Ground-state bootstrap of a soft mode with two components

On the whole of ℝ², with ħ = 1, H = ½(p_x² + p_y²) + V and
  V = 0.25(x² + y²) + 0.25(x² + y²)² − 2x + 3xy.
Bound the ground energy E₀ on both sides.

Bounds, including derived ones, are rounded outwards (lower ones down, upper ones up). Widths, growth factors and percentages come from the printed numbers, and keep two significant digits.

Expanded, V = 0.25x⁴ + 0.5x²y² + 0.25y⁴ + 0.25x² + 3xy + 0.25y² − 2x. The partial derivatives of V are
  V_x = x³ + xy² + 0.5x + 3y − 2
  V_y = x²y + y³ + 3x + 0.5y
Stationarity, ⟨[H, O]⟩ = 0, gives
  O = xp_x: ⟨p_x²⟩ = ⟨x⁴⟩ + ⟨x²y²⟩ + 0.5⟨x²⟩ + 3⟨xy⟩ − 2⟨x⟩
  O = yp_y: ⟨p_y²⟩ = ⟨x²y²⟩ + ⟨y⁴⟩ + 3⟨xy⟩ + 0.5⟨y²⟩
  O = p_x: ⟨x³⟩ + ⟨xy²⟩ + 0.5⟨x⟩ + 3⟨y⟩ − 2 = 0
  O = p_y: ⟨x²y⟩ + ⟨y³⟩ + 3⟨x⟩ + 0.5⟨y⟩ = 0
So E₀ = ⟨ε⟩, with ε = 0.75x⁴ + 1.5x²y² + 0.75y⁴ + 0.5x² + 6xy + 0.5y² − 3x.

Every state has ⟨O†O⟩ ≥ 0, and the ground state also has ⟨O†[H, O]⟩ ≥ 0, as O cannot lower its energy. For O = ∂_x + W, with a polynomial W, these are ⟨P⟩ ≥ 0 and ⟨N⟩ ≥ 0, where
  P = xV_x + W² − W_x, N = ½V_xx − 2WV_x + 0.5|∇W|², and likewise in the other variables.

From below:
  O = ∂_x − 2.08 + 1.29x + 1.1y + 0.51x² − 0.001xy + 0.509y²: P₁ = 1.2601x⁴ − 0.00102x³y + 1.519181x²y² − 0.001018xy³ + 0.259081y⁴ + 1.3158x³ + 1.11942x²y + 1.31102xy² + 1.1198y³ + 0.0425x² + 5.84216xy − 0.90744y² − 8.3864x − 4.575y + 3.0364
  O = ∂_y + 1.15 + 1.24x + 1.45y − 0.443x² + 0.001xy − 0.444y²: P₂ = 0.196249x⁴ − 0.000886x³y + 1.393385x²y² − 0.000888xy³ + 1.197136y⁴ − 1.09864x³ − 1.28222x²y − 1.09822xy² − 1.2876y³ + 0.5187x² + 6.5983xy + 1.5813y² + 2.851x + 4.223y − 0.1275
  ε − 0.499P₁ − 0.499P₂ + 0.002V_y = 0.023281849x⁴ + 0.000951094x³y + 0.046629566x²y² + 0.000951094xy³ + 0.023347717y⁴ − 0.10836284x³ + 0.0832372x²y − 0.1061872xy² + 0.0857322y³ + 0.2199612x² − 0.20778954xy + 0.16374386y² − 0.2318354x + 0.176648y − 1.4515411
This equals −1.57 + vᵀGv, where the positive pivots of G's Gaussian elimination show that it is a sum of squares:
  v = (y², xy, x², y, x, 1), G = [0.023347717, 0.000475547, 0.009, 0.0428661, −0.019, 0.019; 0.000475547, 0.028629566, 0.000475547, −0.0340936, 0.03, −0.04; 0.009, 0.000475547, 0.023281849, 0.0116186, −0.05418142, 0.026; 0.0428661, −0.0340936, 0.0116186, 0.12574386, −0.06389477, 0.088324; −0.019, 0.03, −0.05418142, −0.06389477, 0.1679612, −0.1159177; 0.019, −0.04, 0.026, 0.088324, −0.1159177, 0.1184589], pivots ≈ 0.023, 0.029, 0.020, 0.0033, 0.0057, 0.0011
Hence E₀ ≥ −1.57.

From above:
  O = ∂_x + 1.8x − 0.1xy: N₃ = 0.2x⁴y + 0.2x²y³ − 3.6x⁴ − 3.6x²y² + 0.1x²y + 0.6xy² − 0.295x² − 11.2xy + 0.505y² + 7.2x − 0.18y + 1.87
  O = ∂_y + 0.1x + 2y + 0.1x²: N₄ = −0.2x⁴y − 0.2x²y³ − 0.2x³y − 4x²y² − 0.2xy³ − 4y⁴ − 0.6x³ − 0.1x²y − 0.08x² − 12.1xy − 0.5y² + 0.02x + 2.255
  −ε − 0.3N₃ − 0.3N₄ − 0.6V_x + 0.2V_y = 0.33x⁴ + 0.06x³y + 0.78x²y² + 0.06xy³ + 0.45y⁴ − 0.42x³ + 0.2x²y − 0.78xy² + 0.2y³ − 0.3875x² + 0.99xy − 0.5015y² + 1.134x − 1.646y − 0.0375
This equals −2.2 + vᵀGv:
  v = (y², xy, x², y, x, 1), G = [0.45, 0.03, 0.1, 0.1, −0.2, −0.6; 0.03, 0.58, 0.03, −0.19, −0.1, 0.4; 0.1, 0.03, 0.33, 0.2, −0.21, −0.5; 0.1, −0.19, 0.2, 0.6985, 0.095, −0.823; −0.2, −0.1, −0.21, 0.095, 0.6125, 0.567; −0.6, 0.4, −0.5, −0.823, 0.567, 2.1625], pivots ≈ 0.45, 0.58, 0.31, 0.50, 0.34, 0.10
Hence E₀ ≤ 2.2.

Give weight 1 to x and y and weight 2 to each momentum. Both conditions, for all O up to a total weight, and stationarity, for products of two such O, form a semidefinite program in the moments. Its least and greatest ⟨H⟩ bound E₀, and its duals are checked exactly. The width between the bounds is relative to the zero-point energy, E₀ − min V ≈ 2.57.

constraints | free moments | lower | upper | width | seconds
⟨V⟩ with position moments only | 14 | −4.1191 | none | — | 0.02
weight 2, without ⟨O†[H, O]⟩ ≥ 0 | 11 | −1.563 | none | — | 0.02
weight 2 (8 operators) | 15 | −1.563 | 0.65 | 0.86 | 0.05
weight 3 (16 operators) | 33 | −1.54607 | −1.43 | 0.045 | 0.2
weight 4 (30 operators) | 50 | −1.545757 | −1.54555 | 8.1×10⁻⁵ | 0.8
weight 5 (50 operators) | 83 | −1.54574398 | −1.54574391 | 2.7×10⁻⁸ | 3

Trial states give E₀ ≤ −1.534 (Hartree product) and E₀ ≤ −1.54574395 (44 oscillator states a variable). The bootstrap's upper bound passes the first at weight 4.

With constraints left out at weight 4, each bound's distance from the opposite end of the best interval, [−1.54574398, −1.54574395], grows by the factor in brackets:

restriction | lower | upper
no product of two momenta | −1.545767 (×1.8) | −1.5446 (×5.9)
no O above weight 2 mixes variables | −1.54608 (×26) | −1.515 (×160)
⟨O†O⟩ only without momenta | −1.72 (×13000) | −1.24 (×1600)
⟨O†O⟩ only to weight 3 | −1.545773 (×2.2) | −1.5395 (×32)
no O of weight 4 acts on x | −1.545826 (×6.3) | −1.5357 (×52)

The same constraints bound other means. The further columns are uncertified.

mean of | certified at weight 4 | a loose optimum at weight 2, without ⟨O†[H, O]⟩ ≥ 0 | Hartree product state
x | [1.27002, 1.27020] | 1.27 | 1.28
y | [−0.97163, −0.97144] | −0.97 | −0.98
x² | [1.81018, 1.81033] | 1.81 | 1.82
y² | [1.16254, 1.16259] | 1.16 | 1.17
xy | [−1.24945, −1.24935] | −1.24 | −1.25
x⁴ | [4.54570, 4.54615] | 4.54 | 4.58
p_x² | [1.30510, 1.30526] | 1.29 | 1.32

The covariance of x and y is in [−0.01571, −0.01518], so they are anticorrelated. A Gaussian with variances 0.19 and 0.21, centred at (1.3, −0.98), gives E₀ ≤ −1.5171, above the best upper bound by 1.1% of the zero-point energy. The harmonic approximation min V + ½Σω, with min V ≈ −4.1191 and ω ≈ 2.509, 2.801, gives −1.4641, which is provably too high.